Pairing of 15 active electrons in shells of a cubic grain: quasi-spin bounds

Above seven frozen levels, the model keeps seven levels at ε = 0, 1, 3, 4, 6, 8, 9 (in model units), with room for 3, 3, 6, 3, 3, 6, 4 time-reversed pairs. Of the 15 electrons, one in level 5 stays unpaired (seniority 1), and its fixed energy 6 is left out. With p_j pairs in level j, and S₊ = Σ S_j₊ creating a pair in any state,
H = 2 p₂ + 6 p₃ + 8 p₄ + 12 p₅ + 16 p₆ + 18 p₇ − G S₊S₋, G = 0.15.
Bound the lowest energy E in this sector.

Bounds are rounded outwards (lower ones down, upper ones up), and the terms that go into them to the safe side. Gaps come from the printed numbers, unless stated otherwise.

Blocking leaves Ω = 3, 3, 6, 3, 2, 6, 4 places for 7 pairs. The levels are quasi-spins 3/2, 3/2, 3, 3/2, 1, 3, 2, with S_j₊S_j₋ = p_j(Ω_j − p_j + 1). The Fermi sea p = (3, 3, 1, 0, 0, 0, 0) gives E ≤ 12 − 0.15·(3·1 + 3·1 + 1·6) = 10.2. The total quasi-spin is ≤ 27/2, so its Casimir gives S₊S₋ ≤ 7·21 = 147 and E ≥ 12 − 0.15·147 = −10.05. The state φ that attains 147 fills each level to 7/27, and has energy (7/27)·258 − 22.05 ≤ 44.839.

Two-level pieces. Write H as a sum of six pieces, each with one step of the spectrum and a share of G, so that E is at least the sum of their minima. With q pairs above level k, a piece is tridiagonal in q, for two quasi-spins that Perron–Frobenius makes maximal.
k | piece | quasi-spins | q | lowest ≥
1 | 2 q − 0.0015 S₊S₋ | 3/2, 12 | 4 to 7 | 7.8691
2 | 4 q − 0.0945 S₊S₋ | 3, 21/2 | 1 to 7 | 0.2497
3 | 2 q − 0.0315 S₊S₋ | 6, 15/2 | 0 to 7 | −1.7213
4 | 4 q − 0.0195 S₊S₋ | 15/2, 6 | 0 to 7 | −1.3035
5 | 4 q − 0.0015 S₊S₋ | 17/2, 5 | 0 to 7 | −0.1160
6 | 2 q − 0.0015 S₊S₋ | 23/2, 2 | 0 to 4 | −0.1791
Piece 1 has diagonal (7.8695, 9.844, 11.8245, 13.811) and off-diagonal −0.0015·(√300, √456, √378). Shifted by −7.8691, its pivots are 0.000400, 0.287, 3.95, 5.9 > 0.
Piece 2 has diagonal (1.4485, 3.275, 5.4795, 8.062, 11.0225, 14.361, 18.0775) and off-diagonal −0.0945·(√240, √570, √864, √1020, √960, √630). Shifted by −0.2497, its pivots are 1.20, 1.24, 1.12, 0.901, 0.660, 1.12, 13 > 0.
Piece 6 has diagonal (−0.1785, 1.832, 3.8485, 5.871, 7.8995) and off-diagonal −0.0015·(√476, √648, √570, √320). Shifted by 0.1791, its pivots are 0.000600, 0.226, 4.02, 6.05, 8.1 > 0.
Summing all six, E ≥ 4.798.

Cauchy–Schwarz. With weights w = 0.237, 0.237, 0.295, 0.089, 0.033, 0.069, 0.04 of sum 1, S₊S₋ ≤ Σ S_j₊S_j₋/w_j, so H ≥ Σ f_j(p_j) with convex f_j:
f₁ = −(0.15/0.237) p(4 − p), increments −1.899, −0.633, 0.633
f₂ = 2 p − (0.15/0.237) p(4 − p), increments 0.101, 1.367, 2.633
f₃ = 6 p − (0.15/0.295) p(7 − p), increments 2.949, 3.966, 4.983, 6.000, 7.017, 8.034
f₄ = 8 p − (0.15/0.089) p(4 − p), increments 2.944, 6.315, 9.685
f₅ = 12 p − (0.15/0.033) p(3 − p), increments 2.909, 12.000
f₆ = 16 p − (0.15/0.069) p(7 − p), increments 2.957, 7.304, 11.652, 16.000, 20.348, 24.696
f₇ = 18 p − (0.15/0.04) p(5 − p), increments 3.000, 10.500, 18.000, 25.500
The 7 smallest increments end at 2.909 (next: 2.944) and give p = (3, 3, 0, 0, 1, 0, 0), so E ≥ −1.8988 + 4.1012 + 0 + 0 + 2.909 + 0 + 0 ≥ 5.111.

Barta. No off-diagonal element of H is positive, so E is at least the least local energy Hψ/ψ of any ψ > 0. With the amplitude Π x_j^p_j on each placement of the 7 pairs, Hψ/ψ = Σ 2ε_j p_j − G[7 + (Σ p_j/x_j)(Σ (Ω_j − p_j) x_j)]. For x = 1, 1, 0.227, 0.165, 0.111, 0.0837, 0.0742, the five lowest of the 1,227 fillings p and the highest are
(0, 0, 0, 0, 0, 3, 4): 120 − 0.15·(7 + 89.7507·8.3301) ≥ 6.805
(0, 0, 4, 3, 0, 0, 0): 48 − 0.15·(7 + 35.803·7.475) ≥ 6.805
(3, 3, 1, 0, 0, 0, 0): 12 − 0.15·(7 + 10.4053·2.651) ≥ 6.812
(0, 0, 0, 0, 1, 2, 4): 116 − 0.15·(7 + 86.8123·8.3028) ≥ 6.832
(0, 0, 0, 0, 2, 1, 4): 112 − 0.15·(7 + 83.8739·8.2755) ≥ 6.835
(0, 3, 0, 0, 0, 0, 4): 78 − 0.15·(7 + 56.9084·5.5812) ≥ 29.307
So E ≥ 6.805.

Pair vibrations (RPA). Close the lowest two levels, with six pairs and energy 6. Let b = S_j₋/√Ω_j above and S_j₊/√Ω_j below. Then b†b is at most the number of excitations and [b, b†] ≤ 1, so Bogoliubov's sum of squares for true bosons, if stable, still bounds H from below. Give the bosons the coupling 0.144, and bound the other 0.006 of G by the Casimir. The modes solve
3/z + 3/(z − 2) + 6/(6 − z) + 3/(8 − z) + 2/(12 − z) + 6/(16 − z) + 4/(18 − z) = 1/0.144.
At z = 3.8661 the left side is at most 0.775976 + 1.607631 + 2.811754 + 0.725707 + 0.245885 + 0.494483 + 0.283008 < 1/0.144, so this chemical potential is stable, and the roots below that are ≤ 0.4534 and 3.4377. Their shifts from the closed levels give the zero-point energy, and the extra pair counts at the chemical potential, so E ≥ 6 + 3.8661 − (0.4534 − 0) − (3.4377 − 2) − 0.006·147 ≥ 7.093.

The projected BCS state (S₁₊ + 0.66 S₂₊ + 0.1 S₃₊ + 0.051 S₄₊ + 0.025 S₅₊ + 0.017 S₆₊ + 0.014 S₇₊)⁷|blocked⟩/7! has a squared norm of about 0.00789, the t⁷ coefficient of (1 + t)³ (1 + 0.4356 t)³ (1 + 0.01 t)⁶ (1 + 0.002601 t)³ (1 + 0.000625 t)² (1 + 0.000289 t)⁶ (1 + 0.000196 t)⁴. It has ⟨p⟩ ≈ 2.92, 2.81, 1.05, 0.144, 0.0235, 0.0326, 0.0148 and, from unrounded values, Σ 2ε_j⟨p_j⟩ ≤ 14.17028 and ⟨S₊S₋⟩ ≥ 35.0766, so E ≤ 14.17028 − 0.15·35.0766 ≤ 8.9088. Barta's least and greatest local energies Hψ/ψ for a converged ψ > 0 (1,227 components, 60 ms) give 8.8376 ≤ E ≤ 8.8377, with ⟨p⟩ ≈ 2.91, 2.81, 1.07, 0.135, 0.0232, 0.0315, 0.0155. That upper bound is a gain of 1.3623 on the sea, of which this projected state misses 5.2%.

The column G = 0.15 gives the gap from each lower bound above to 8.8377, as a share of that gain. The other two use their own gains, and retuned, unrounded bounds.
method | G = 0.0375 | G = 0.15 | G = 0.6 | time
Casimir | 8716% | 1386% | 108% | <1 ms
two-level pieces | 1068% | 297% | 16% | 0.3 s
Cauchy–Schwarz | 1620% | 274% | 46% | 0.1 s
Barta | 443% | 149% | 7.5% | 90 ms
bosons | 9.3% | 128% | 64% | 0.2 s